A one-dimensional complex A₃BC with contact forces

The real line holds three bosons A of mass 1 and charge −1, one particle B of mass 2 and charge −1 and one particle C of mass 1 and charge 4. H = Σpᵢ²/2mᵢ + Σgᵢⱼδ(xᵢ − xⱼ) over ten pairs (ħ = 1), with the charges' products g(AA) = 1, g(AB) = 1, g(AC) = −4 and g(BC) = −4. Is A₃BC stable, and where is the bottom E of its spectrum?

Decimal bounds are rounded outwards (lower ones down, upper ones up). Percentages come from the printed bounds.

A pair of reduced mass μ has the cusp exp(−κ|x|), with κ = −μg: κ(AA) = −1 × 1/2 = −1/2, κ(AB) = −1 × 2/3 = −2/3, κ(AC) = 4 × 1/2 = 2 and κ(BC) = 4 × 2/3 = 8/3. So AC is bound at −½ × 2 × 4 = −4 and BC is bound at −½ × 8/3 × 4 = −16/3.

Hall–Post: the internal kinetic energy is the sum of the pairs' relative ones with weights (mᵢ + mⱼ)/6, and each weight divides that pair's energy. Dropping the AA and AB repulsion leaves E ≥ −3 × 4/(1/3) − (16/3)/(1/2) = −140/3 ≥ −46.6667.

Barta: E is at least the least Hψ/ψ of any positive ψ. The product ψ of the ten cusps cancels every δ, and decays in each gap at the rate a = Σκ of the pairs spanning it. With vᵢ = −∂ᵢ ln ψ/mᵢ, the ten orderings up to reflection have
ordering | a | v | Hψ/ψ = −Σ½mv² | probability
AAABC | 1/3, 5/3, 4, 26/3 | −1/3, −4/3, −7/3, −7/3, 26/3 | −140/3 | 5/628
AAACB | 1/3, 5/3, 4, 2/3 | −1/3, −4/3, −7/3, 10/3, 1/3 | −28/3 | 65/628
AABAC | 1/3, 5/3, 5, 26/3 | −1/3, −4/3, −5/3, −11/3, 26/3 | −48 | 1/157
AABCA | 1/3, 5/3, 5, 1/3 | −1/3, −4/3, −5/3, 14/3, 1/3 | −44/3 | 26/157
AACAB | 1/3, 5/3, 7/3, 2/3 | −1/3, −4/3, −2/3, 5/3, 1/3 | −8/3 | 195/1099
AACBA | 1/3, 5/3, 7/3, 1/3 | −1/3, −4/3, −2/3, 1, 1/3 | −20/9 | 390/1099
ABAAC | 1/3, 7/3, 5, 26/3 | −1/3, −1, −8/3, −11/3, 26/3 | −440/9 | 5/1099
ABACA | 1/3, 7/3, 5, 1/3 | −1/3, −1, −8/3, 14/3, 1/3 | −140/9 | 130/1099
ACAAB | 1/3, 5, 7/3, 2/3 | −1/3, −14/3, 8/3, 5/3, 1/3 | −16 | 65/1099
BAAAC | 2/3, 7/3, 5, 26/3 | −1/3, −5/3, −8/3, −11/3, 26/3 | −148/3 | 5/2198
The least value, in BAAAC, proves E ≥ −148/3 ≥ −49.3334. The probabilities go as 1/Πa, and averaging gives E ≤ −9292/1099 ≤ −8.4549.

The v need not be a gradient. Squaring ∂ᵢ + mᵢvᵢ proves E ≥ −max Σ½mv² whenever the separation speeds of two neighbours, before and after their exchange, add up to at least −2g: −2 for AA, −2 for AB, 8 for AC and 8 for BC. The optimum rounds to this, with v reversed and negated in mirror images.
ordering | v | Σ½mv²
AAABC | 0, −0.53, −1.53, −1.43, 4.9 | 15.3608
AAACB | −1.12, −2.12, −3.12, 1, 2.67 | 15.3705
AABAC | 0, −0.26, −0.76, −2.86, 4.62 | 15.3734
AABCA | −0.8, −1.8, −1.85, 2.9, 3.42 | 15.4157
AACAB | −2.24, −3.24, −0.74, 3.14, 1.55 | 15.3637
AACBA | −2.26, −3.26, −0.96, 2.29, 1.88 | 15.3397
ABAAC | 0, −0.14, −1.64, −2.64, 4.59 | 15.38325
ABACA | −0.6, −1.14, −3.09, 2.61, 3.38 | 15.3719
ACAAB | −3.36, −2.55, 2.95, 1.95, 0.49 | 15.38865
BAAAC | 0, −0.55, −1.55, −2.55, 4.64 | 15.36855
In AABCA, for instance, AA has 2 × (−1) = −2, AB has −0.05 − 1.95 = −2 with ABACA, BC has 4.75 + 3.25 = 8 with AACBA and CA has 0.52 + 7.48 = 8 with AABAC. Hence E ≥ −15.4157.

For an upper bound, let the rate in a gap depend freely on the two groups that it separates: a = 1.6 for A–A₂BC, 2.6 for B–A₃C, 6.5 for C–A₃B, 3.4 for A₂–ABC, 4.2 for AB–A₂C, 5.4 for AC–A₂B and 5 for BC–A₃.
ordering | probability | v | Σ½mv² | contacts Σga
AAABC | 0.0452 | −1.6, −1.8, −1.6, −0.75, 6.5 | 25.87 | 1.6 + 3.4 + 5 − 26 = −16
AAACB | 0.1130 | −1.6, −1.8, −1.6, 2.4, 1.3 | 8.750 | 1.6 + 3.4 − 20 − 10.4 = −25.4
AABAC | 0.0418 | −1.6, −1.8, −1, −1.1, 6.5 | 25.63 | 1.6 + 3.4 + 5.4 − 26 = −15.6
AABCA | 0.1700 | −1.6, −1.8, −1, 3.8, 1.6 | 12.40 | 1.6 + 3.4 − 21.6 − 6.4 = −23
AACAB | 0.1345 | −1.6, −1.8, −0.8, 1.6, 1.3 | 6.190 | 1.6 − 13.6 − 16.8 + 2.6 = −26.2
AACBA | 0.2185 | −1.6, −1.8, −0.8, 1.3, 1.6 | 6.190 | 1.6 − 13.6 − 16.8 + 1.6 = −27.2
ABAAC | 0.0339 | −1.6, −1.3, −1.2, −1.1, 6.5 | 25.42 | 1.6 + 4.2 + 5.4 − 26 = −14.8
ABACA | 0.1376 | −1.6, −1.3, −1.2, 3.8, 1.6 | 12.19 | 1.6 + 4.2 − 21.6 − 6.4 = −22.2
ACAAB | 0.0847 | −1.6, −3.8, 1.2, 1.6, 1.3 | 12.19 | −6.4 − 21.6 + 4.2 + 2.6 = −21.2
BAAAC | 0.0208 | −1.3, −1.6, −1.2, −1.1, 6.5 | 25.42 | 2.6 + 4.2 + 5.4 − 26 = −13.8
The unrounded entries give E ≤ −11.6382, and sums of 3, 8 and 24 such functions, with identical particles told apart and then symmetrized, give −12.1287, −12.4551 and −12.5723 (3.9 s).

Against E ≤ −12.5723, relative gaps are 271% for Hall–Post, 292% for Barta and 22% for the unrounded v, whose bound is −15.3742 (40 ms). Dropping the AA repulsion lowers that to −17.592. Dropping the AB repulsion lowers that to −17.958.

The same bound on the fragments gives thresholds of at least −12.5936 for A + A₂BC, at least −10.9184 for B + A₃C, at least −9.2567 for A₂ + ABC, at least −7.6951 for AB + A₂C, −16/3 for BC + A₃, −4 for AC + A₂B and 0 for C + A₃B. The upper bound is not below the value for A + A₂BC, so stability is left open.